Ten strictly correlated electrons in a three-dimensional harmonic dot

In continuous three-dimensional space, ten electrons have the angle-averaged density ρ of oscillator orbitals of unit length. By radial nodes and angular momentum, the occupations are 1 in (0, 0), 3 in (0, 1), 5 in (0, 2) and 1 in (1, 0). Pairs at distance d repel with w = 1/d. V is the least mean repulsion of any plan, a joint distribution of the 10 positions with density ρ.

Bounds on V are rounded outwards (lower ones down, upper ones up), and percentages come from the printed numbers unless stated otherwise.

A first bound uses only ∫r²ρ = 1·1.5 + 3·2.5 + 5·3.5 + 1·3.5 = 30. As Σ_{i<j} d² = 10Σ|r_i|² − |Σr_i|², the mean d² of the 45 pairs is at most (2/9)·30 ≈ 6.67, and since w is falling and convex in d², V is at least 45 times w at that d²: V ≥ 17.4.

Upper bounds. The mean number N(r) within r is 1, 2, … at r = 0.891, 1.15, 1.33, 1.49, 1.64, 1.78, 1.93, 2.11, 2.37. Cut ρ into 2000 thin shells of equal weight, deal them into 200 equally likely configurations, optimize each one's angles and rotate it at random. Placing electrons at N(r) = t, 1 + t, 2 + t, … for 0 < t < 1 gives V ≤ 19.9023, the zigzag t, 2 − t, 2 + t, 4 − t, 4 + t, … gives 19.8627, and annealing the deal gives 19.8513 (7 s).

Lower bounds. Suppose w ≥ g = u(r) + u(r′) + Σ_{l≤L} K_l(r, r′) P_l(cos θ) at all radii and mutual angles θ, where each kernel K_l is positive semidefinite. Summed over all pairs and self-pairs, its term is a sum of squared multipole moments, which average at least those of ρ (zero for l > 0). So V ≥ 9∫ρu + ½∬ρρK₀ − ½Σ∫ρK_l(r, r). A semidefinite program finds g in 18 radial splines, and interval arithmetic checks it everywhere, lowering it slightly where needed. Gaps to the best plan are relative to its repulsion:
L | unknowns | V ≥ | gap | time | g at r = r′ = 1.6
0 | 171 | 14.5953 | 26% | 5 s | 0.312
1 | 342 | 18.8894 | 4.8% | 8 s | 0.440 + 0.188 cos θ
2 | 513 | 19.6408 | 1.1% | 9 s | 0.479 + 0.246 cos θ + 0.079 P₂
3 | 684 | 19.8341 | 0.087% | 10 s | 0.503 + 0.287 cos θ + 0.128 P₂ + 0.037 P₃
4 | 855 | 19.8342 | 0.086% | 12 s | 0.503 + 0.287 cos θ + 0.128 P₂ + 0.037 P₃
Terms of g under 0.0005 in size are left out.

So 19.8342 ≤ V ≤ 19.8513. What follows is uncertified. In the best plan, multipole fluctuations account for 3% of the unrounded gap (l = 0), 7% (l = 1), 12% (l = 2) and 10% (l = 3). The rest is any other l, w − g on the plan's pairs, and discretization.

The bound's derivative approximates the Kantorovich potential v = δV/δρ; a trap −v would balance the repulsion. The last three columns are averages over the best plan, for an electron at r and for the count within r:
r | N(r) | ρ | v − v(2.8) | r² × outward force | distance to nearest neighbour | count's variance
0.49 | 0.20 | 0.37 | 2.67 | 0.17 | 1.6 | 0.16
0.74 | 0.61 | 0.32 | 2.46 | 0.55 | 1.6 | 0.24
1.1 | 1.78 | 0.29 | 2.05 | 1.57 | 1.6 | 0.82
1.3 | 2.80 | 0.27 | 1.78 | 2.31 | 1.6 | 0.79
1.4 | 3.41 | 0.26 | 1.65 | 2.68 | 1.6 | 0.90
1.6 | 4.75 | 0.22 | 1.37 | 3.49 | 1.7 | 0.23
1.7 | 5.45 | 0.19 | 1.24 | 3.90 | 1.7 | 0.55
1.8 | 6.14 | 0.17 | 1.10 | 4.27 | 1.7 | 1.29
2 | 7.39 | 0.11 | 0.846 | 4.93 | 1.8 | 1.55
2.2 | 8.39 | 0.070 | 0.607 | 5.56 | 1.9 | 0.76
2.5 | 9.35 | 0.028 | 0.283 | 6.32 | 2.1 | 0.23
2.8 | 9.79 | 0.0089 | 0 | 6.87 | 2.4 | 0.17

How closely the rounded series for g follow w at r = r′ = 1.6:
θ | w | L = 1 | L = 2 | L = 4
15° | 2.394 | 0.622 | 0.788 | 0.925
30° | 1.207 | 0.603 | 0.741 | 0.844
45° | 0.817 | 0.573 | 0.673 | 0.731
60° | 0.625 | 0.534 | 0.592 | 0.614
75° | 0.513 | 0.489 | 0.511 | 0.513
90° | 0.442 | 0.440 | 0.440 | 0.439
105° | 0.394 | 0.391 | 0.384 | 0.390
120° | 0.361 | 0.346 | 0.346 | 0.360
150° | 0.324 | 0.277 | 0.315 | 0.322
180° | 0.312 | 0.252 | 0.312 | 0.307

Each program's dual is a relaxed pair distribution. In any plan 10 + 2⟨Σ_{i<j} P_l(cos θ)⟩ is a mean square, but these distributions need to keep it nonnegative only for l ≤ L:
l | L = 1 | L = 2 | L = 4 | plan
1 | 0.2 | 0.1 | 0.1 | 0.1
2 | −31 | 0.7 | 1.0 | 0.7
3 | 24 | −24 | 0.4 | 0.2
4 | 35 | 47 | 2.0 | 0.7
5 | −4 | 2.1 | 28 | 26
6 | −6 | 22 | 12 | 18

Some of the plan's configurations, as radii and angles from the outermost, with their repulsion before rounding:
3.0 at 0°, 1.9 at 125°, 1.9 at 125°, 1.8 at 122°, 1.8 at 121°, 1.5 at 64°, 1.4 at 60°, 1.4 at 61°, 1.3 at 60°, 0.39 at 176°: repulsion 19.8
2.7 at 0°, 2.0 at 121°, 2.0 at 121°, 2.0 at 121°, 2.0 at 121°, 1.4 at 65°, 1.4 at 65°, 1.2 at 60°, 1.2 at 60°, 0.57 at 180°: repulsion 19.9
2.4 at 0°, 2.1 at 120°, 2.1 at 120°, 2.0 at 120°, 2.0 at 120°, 1.3 at 67°, 1.3 at 66°, 1.2 at 64°, 1.2 at 63°, 0.69 at 178°: repulsion 19.9
2.5 at 0°, 2.3 at 116°, 2.2 at 112°, 1.7 at 122°, 1.7 at 125°, 1.6 at 67°, 1.5 at 67°, 1.1 at 60°, 1.0 at 57°, 0.78 at 158°: repulsion 19.8
2.4 at 0°, 2.4 at 119°, 2.2 at 102°, 1.7 at 120°, 1.6 at 129°, 1.6 at 68°, 1.5 at 68°, 1.1 at 65°, 0.89 at 52°, 0.86 at 153°: repulsion 19.9